Four spins coupled to two boson modes

X and Z are Pauli matrices, a string is a product of them, and a₁ and a₂ annihilate bosons. Enclose the lowest eigenvalue E₀ of
  (a) H = −3X₁ − 3X₂ − 4X₃ − 2X₄ + 4a₁†a₁ + (a₁ + a₁†)(Z₁ + Z₂ + Z₃ + 2Z₄) + a₂†a₂ + (a₂ + a₂†)(−Z₁ + 2Z₂ + 2Z₄)
  (b) H = −X₁ − 4X₂ − 4X₃ − 2X₄ + a₁†a₁ + (a₁ + a₁†)(Z₁ + Z₂ + Z₃ + Z₄) + 2a₂†a₂ + (a₂ + a₂†)(2Z₁ + Z₂ + Z₄)
  (c) H = −4X₁ − 3X₂ − 4X₃ − 2X₄ + 4a₁†a₁ + (a₁ + a₁†)(2Z₁ + Z₂ + Z₃ + Z₄) + a₂†a₂ + (a₂ + a₂†)(Z₁ + Z₂ + Z₄)

Bounds are rounded outwards (lower ones down, upper ones up). Percentages come from the rounded numbers as printed.

(a) A mode of frequency ω that couples to a spin operator Q has ωa†a + (a + a†)Q = ω(a + Q/ω)†(a + Q/ω) − Q²/ω. The first term is nonnegative, and is dropped. Here Q²/ω is
  (Z₁ + Z₂ + Z₃ + 2Z₄)²/4 = 7/4 + (1/2)Z₁Z₂ + (1/2)Z₁Z₃ + Z₁Z₄ + (1/2)Z₂Z₃ + Z₂Z₄ + Z₃Z₄, for a₁
  (−Z₁ + 2Z₂ + 2Z₄)²/1 = 9 − 4Z₁Z₂ − 4Z₁Z₄ + 8Z₂Z₄, for a₂
so H ≥ −43/4 + K, with K = −3X₁ − 3X₂ − 4X₃ − 2X₄ + (7/2)Z₁Z₂ − (1/2)Z₁Z₃ + 3Z₁Z₄ − (1/2)Z₂Z₃ − 9Z₂Z₄ − Z₃Z₄. On any set of mutually anticommuting strings P, Σ⟨P⟩² ≤ 1, because the operator Σ⟨P⟩P has the mean Σ⟨P⟩² and squares to that same number. These inequalities can be added with weights. The weighted sets
  4 × {X₁, Z₁Z₂}
  1 × {X₃, Z₁Z₃}
  1 × {X₃, Z₂Z₃}
  2 × {X₁, Z₁Z₄}
  1 × {X₄, Z₁Z₄}
  6 × {X₂, Z₂Z₄}
  3 × {X₄, Z₂Z₄}
  2 × {X₃, Z₃Z₄}
add up to 6⟨X₁⟩² + 6⟨X₂⟩² + 4⟨X₃⟩² + 4⟨X₄⟩² + 4⟨Z₁Z₂⟩² + ⟨Z₁Z₃⟩² + 3⟨Z₁Z₄⟩² + ⟨Z₂Z₃⟩² + 9⟨Z₂Z₄⟩² + 2⟨Z₃Z₄⟩² ≤ 20. By Cauchy–Schwarz, with each squared coupling divided by its coefficient in that sum,
  ⟨K⟩² ≤ 20·(9/6 + 9/6 + 16/4 + 4/4 + (49/4)/4 + (1/4)/1 + 9/3 + (1/4)/1 + 81/9 + 1/2) = 1925/4,
so E₀ ≥ −43/4 − 5√77/2 ≥ −32.6875.

For an upper bound, give the spins (⟨Z⟩, ⟨X⟩) = (0.96, 0.28), (−0.96, 0.28), (−0.28, 0.96), (−1, 0), so that ⟨Q⟩ is −2.28 for a₁ and −4.88 for a₂. A coherent state with a = −⟨Q⟩/ω adds −⟨Q⟩²/ω, and ⟨H⟩ = −3·0.28 − 3·0.28 − 4·0.96 − 0.25·5.1984 − 23.8144 = −30.634.

Hence −32.6875 ≤ E₀ ≤ −30.634, a gap of 6.7% of the trial energy's depth below the mean over all spin states with no bosons (at 0).

(b) Here Q²/ω is
  (Z₁ + Z₂ + Z₃ + Z₄)²/1 = 4 + 2Z₁Z₂ + 2Z₁Z₃ + 2Z₁Z₄ + 2Z₂Z₃ + 2Z₂Z₄ + 2Z₃Z₄, for a₁
  (2Z₁ + Z₂ + Z₄)²/2 = 3 + 2Z₁Z₂ + 2Z₁Z₄ + Z₂Z₄, for a₂
so H ≥ −7 + K, with K = −X₁ − 4X₂ − 4X₃ − 2X₄ − 4Z₁Z₂ − 2Z₁Z₃ − 4Z₁Z₄ − 2Z₂Z₃ − 3Z₂Z₄ − 2Z₃Z₄. The weighted sets
  1 × {X₁, Z₁Z₂}
  3 × {X₂, Z₁Z₂}
  2 × {X₃, Z₁Z₃}
  2 × {X₃, Z₂Z₃}
  1 × {X₁, Z₁Z₄}
  3 × {X₄, Z₁Z₄}
  3 × {X₂, Z₂Z₄}
  2 × {X₃, Z₃Z₄}
add up to 2⟨X₁⟩² + 6⟨X₂⟩² + 6⟨X₃⟩² + 3⟨X₄⟩² + 4⟨Z₁Z₂⟩² + 2⟨Z₁Z₃⟩² + 4⟨Z₁Z₄⟩² + 2⟨Z₂Z₃⟩² + 3⟨Z₂Z₄⟩² + 2⟨Z₃Z₄⟩² ≤ 17. By Cauchy–Schwarz,
  ⟨K⟩² ≤ 17·(1/2 + 16/6 + 16/6 + 4/3 + 16/4 + 4/2 + 16/4 + 4/2 + 9/3 + 4/2) = 2465/6,
so E₀ ≥ −27.2691.

For an upper bound, give the spins (⟨Z⟩, ⟨X⟩) = (1, 0), (0.96, 0.28), (0.8, 0.6), (0.96, 0.28), so that ⟨Q⟩ is 3.72 for a₁ and 3.92 for a₂. Then ⟨H⟩ = −4·0.28 − 4·0.6 − 2·0.28 − 13.8384 − 0.5·15.3664 = −25.6016.

Hence −27.2691 ≤ E₀ ≤ −25.6016, a gap of 6.5% of the trial energy's depth below the mean over all spin states with no bosons (at 0).

(c) Here Q²/ω is
  (2Z₁ + Z₂ + Z₃ + Z₄)²/4 = 7/4 + Z₁Z₂ + Z₁Z₃ + Z₁Z₄ + (1/2)Z₂Z₃ + (1/2)Z₂Z₄ + (1/2)Z₃Z₄, for a₁
  (Z₁ + Z₂ + Z₄)²/1 = 3 + 2Z₁Z₂ + 2Z₁Z₄ + 2Z₂Z₄, for a₂
so H ≥ −19/4 + K, with K = −4X₁ − 3X₂ − 4X₃ − 2X₄ − 3Z₁Z₂ − Z₁Z₃ − 3Z₁Z₄ − (1/2)Z₂Z₃ − (5/2)Z₂Z₄ − (1/2)Z₃Z₄. The weighted sets
  7 × {X₁, Z₁Z₂}
  1 × {X₂, Z₁Z₂}
  4 × {X₃, Z₁Z₃}
  2 × {X₃, Z₂Z₃}
  3 × {X₁, Z₁Z₄}
  5 × {X₄, Z₁Z₄}
  7 × {X₂, Z₂Z₄}
  2 × {X₃, Z₃Z₄}
add up to 10⟨X₁⟩² + 8⟨X₂⟩² + 8⟨X₃⟩² + 5⟨X₄⟩² + 8⟨Z₁Z₂⟩² + 4⟨Z₁Z₃⟩² + 8⟨Z₁Z₄⟩² + 2⟨Z₂Z₃⟩² + 7⟨Z₂Z₄⟩² + 2⟨Z₃Z₄⟩² ≤ 31. By Cauchy–Schwarz,
  ⟨K⟩² ≤ 31·(16/10 + 9/8 + 16/8 + 4/5 + 9/8 + 1/4 + 9/8 + (1/4)/2 + (25/4)/7 + (1/4)/2) = 79577/280,
so E₀ ≥ −21.6084.

For an upper bound, give the spins (⟨Z⟩, ⟨X⟩) = (0.96, 0.28), (0.96, 0.28), (0.6, 0.8), (0.96, 0.28), so that ⟨Q⟩ is 4.44 for a₁ and 2.88 for a₂. Then ⟨H⟩ = −4·0.28 − 3·0.28 − 4·0.8 − 2·0.28 − 0.25·19.7136 − 8.2944 = −18.9428.

Hence −21.6084 ≤ E₀ ≤ −18.9428, a gap of 14% of the trial energy's depth below the mean over all spin states with no bosons (at 0).